Bounds from closed walks for the mass-imbalanced Hubbard model on the square lattice at n = 1

Spin-½ electrons move on an infinite two-dimensional lattice. The bond vectors, in the lattice basis, are (1,0), (0,1). Each site has four bonds.

  H = Σ_bonds [−t↑ T↑_ij − t↓ T↓_ij] + Σ_sites U d_i,

with T↑_ij = c†_i↑ c_j↑ + h.c., T↓_ij = c†_i↓ c_j↓ + h.c., n_i = n_i↑ + n_i↓ and d_i = n_i↑ n_i↓. Here t↑ = 1, t↓ = 0.6 and U = 4. There is n = 1 electron per site, with any magnetization, and e is the ground-state energy per site. What do closed walks prove about e and ⟨d⟩?

Bounds are rounded outwards (lower ones down, upper ones up). Gaps come from the printed bounds, as does the percentage after “at least”, which is rounded down.

The Langer–Mattis bound. The lattice is bipartite, so averaging over particle–hole conjugation makes every ⟨n_iσ⟩ = ½. Then b_iσ = (2n_i,−σ − 1)c_iσ has {b, b†} = 1 and ⟨{c, b†}⟩ = 0, so c and b obey Pauli's principle as two orbitals would. Since d = (c†b + b†c)/4 + n_σ/2, H is quadratic in them apart from U/4 per site, and a level ε of the spin-up hopping matrix gives the block [[ε, 0.625], [0.625, 0]] for spin up and 0.6 times that for spin down, with U shared in the ratio of the hoppings. Filling the negative levels gives
  e ≥ 1 − avg √(0.64ε² + 1),
where avg is the mean over that matrix's spectrum. The Fermi sea of the mean hopping in a staggered magnetic field ±Δ has ⟨d_i⟩ = ¼ − m_i², m_i being its staggered shift of ⟨n_i↑⟩. With |U|m² ≥ 2Δm − Δ²/|U|,
  e ≤ 1 + Δ²/4 − avg √(0.64ε² + Δ²).

The band is ε = −2 cos k₁ − 2 cos k₂. Let w count the walks of j steps to each site. Then Σw², averaged over the start, is M_2j = avg ε^2j.
  From the origin, by j:
    1: 1 on (−1,0), (0,−1), (0,1), (1,0). Σw² = 4.
    2: 4 on (0,0); 2 on (−1,−1), (−1,1), (1,−1), (1,1); 1 on (−2,0), (0,−2), (0,2), (2,0). Σw² = 36.
    3: 9 on (−1,0), (0,−1), (0,1), (1,0); 3 on (−2,−1), (−2,1), (−1,−2), (−1,2), (1,−2), (1,2), (2,−1), (2,1); 1 on (−3,0), (0,−3), (0,3), (3,0). Σw² = 400.
    4: 36 on (0,0); 24 on 4 sites; 16 on 4 sites; 6 on 4 sites; 4 on 8 sites; 1 on 4 sites. Σw² = 4900.
    5: 100 on 4 sites; 50 on 8 sites; 25 on 4 sites; 10 on 8 sites; 5 on 8 sites; 1 on 4 sites. Σw² = 63504.
    6: 400 on (0,0); 300 on 4 sites; 225 on 4 sites; 120 on 4 sites; 90 on 8 sites; 36 on 4 sites; 20 on 4 sites; 15 on 8 sites; 6 on 8 sites; 1 on 4 sites. Σw² = 853776.
So M_2 = 4, M_4 = 36, M_6 = 400, M_8 = 4900, M_10 = 63504 and M_12 = 853776.

In x = ε², the square root has negative even derivatives and positive odd ones. So Gauss's quadrature overestimates its mean, and Radau's, with an extra node at x = 0, underestimates it.
  One Gauss node, at M_2: e ≥ 1 − √(0.64 × 4 + 1) ≥ −0.8868.
  One Radau node, at M_4/M_2 = 9 with weight M_2²/M_4 = 4/9, and Δ = 1.6: 1 + 0.64 − (5/9) × 1.6 − (4/9)√(0.64 × 9 + 2.56) gives e ≤ −0.5308.
More nodes are zeros of the orthogonal polynomials P_(j+1) = εP_j − a_j P_(j−1), with a_j = 4, 5, 3.8, 409/95, 30095/7771, ≈4.1692. Numbers marked ≈ are rounded from exact fractions, which the later steps use. An equation with ≈ has rounded coefficients, and the nodes solve the exact one. Each sum is of weight × square root, and its bound is certified from unrounded values.
  Gauss, to M_6: 5x² − 64x + 76 = 0 at 1.32457 and 11.47543; 0.73643 × 1.35931 + 0.26357 × 2.88865 ≈ 1.76240, so e ≥ −0.7624.
  Radau, to M_8, Δ = 1.6: 19x² − 325x + 1025 = 0 at 4.17084 and 12.93443; 0.39903 × 1.60000 + 0.43056 × 2.28677 + 0.17041 × 3.29212 ≈ 2.18405, so e ≤ −0.5440.
  Gauss, to M_10: 409x³ − 8580x² + 42339x − 24076 = 0 at 0.65216, 6.55429 and 13.77155; 0.58063 × 1.19054 + 0.29846 × 2.27920 + 0.12091 × 3.13270 ≈ 1.75029, so e ≥ −0.7503.
  Radau, to M_12, Δ = 1.5: x³ − 25.147x² + 174.83x − 283.78 ≈ 0 at 2.33397, 8.48728 and 14.32596; 0.31625 × 1.50000 + 0.37786 × 1.93487 + 0.21649 × 2.77162 + 0.08940 × 3.37914 ≈ 2.10761, so e ≤ −0.5451.
Walks of 16 steps give −0.7485 ≤ e ≤ −0.5452, and of 24 steps give −0.7481 ≤ e ≤ −0.5452, and of 32 steps give −0.7480 ≤ e ≤ −0.5452, in <0.1 s. By Radau's rule the lower formula is at most −0.7479.

Anderson's bound instead spreads one cell of H − μN over equivalent terms of an operator h on the sites 01 02 10 11 12 21, numbered from 1, and takes its lowest level over all particle numbers. Sites are named by position, so 10 is the site at (1,0). The best weights, at μ = 1.94, round to
  h = −0.18(T↓_12 + T↓_25)/2 − 0.6(T↓_14 + T↓_45)/2 − 0.42(T↓_34 + T↓_46)/2 − 0.21(T↑_12 + T↑_25)/2 − (T↑_14 + T↑_45)/2 − 0.79(T↑_34 + T↑_46)/2 + 0.47(d_1 + d_5)/2 + 0.3 d_2 + 0.09(d_3 + d_6)/2 + 3.14 d_4 − 0.21(n_1 + n_5)/2 − 0.14 n_2 − 0.03(n_3 + n_6)/2 − 1.56 n_4.
With 0, 1, 2, … electrons the lowest levels are about 0.00, −1.99, −2.49, −2.68, −2.76, −2.812, −2.818, −2.797, −2.72, −2.62, −2.42, −1.89, 0.12. The proved minimum gives e ≥ −2.8183 + 1.94 = −0.8783. A separate certificate, not shown, has less rounded coefficients, and its own minimum over all particle numbers gives −0.8782.
Below, U varies, and the best bounds' gap is relative to |upper bound|.
U | Langer–Mattis | cluster | upper bound | gap
1 | −1.1010 | −1.3695 | −1.0444 | 5.4%
2 | −0.9548 | −1.1764 | −0.8295 | 15%
4 | −0.7480 | −0.8782 | −0.5452 | 37%
8 | −0.5075 | −0.5189 | −0.3053 | 66%
16 | −0.2962 | −0.2487 | −0.1579 | 58%
The cluster is better at U = 16. At large U the two formulas tend to −5.12/|U| and −2.56/|U|.

At U = 4, a Hartree–Fock state in a doubled cell (local spins up to 0.39, hardly any net spin, densities that differ by up to 0.09 on equivalent sites) improves the upper bound to −0.5543, so at least 4% of the gap between the two 32-step bounds lies on the upper side. Thus −0.7480 ≤ e ≤ −0.5543. The lower bound comes from walks of 32 steps, by a separate certificate that is not shown. Since e is concave in U with slope ⟨d⟩, the chord to U = 16 gives ⟨d⟩ ≥ (−0.2487 + 0.5543)/12 ≥ 0.025, and that to U = 1 gives ⟨d⟩ ≤ (−0.5543 + 1.1010)/3 ≤ 0.183. Uncertified, the lower formula's slope is 0.084, and the best trial state has 0.098.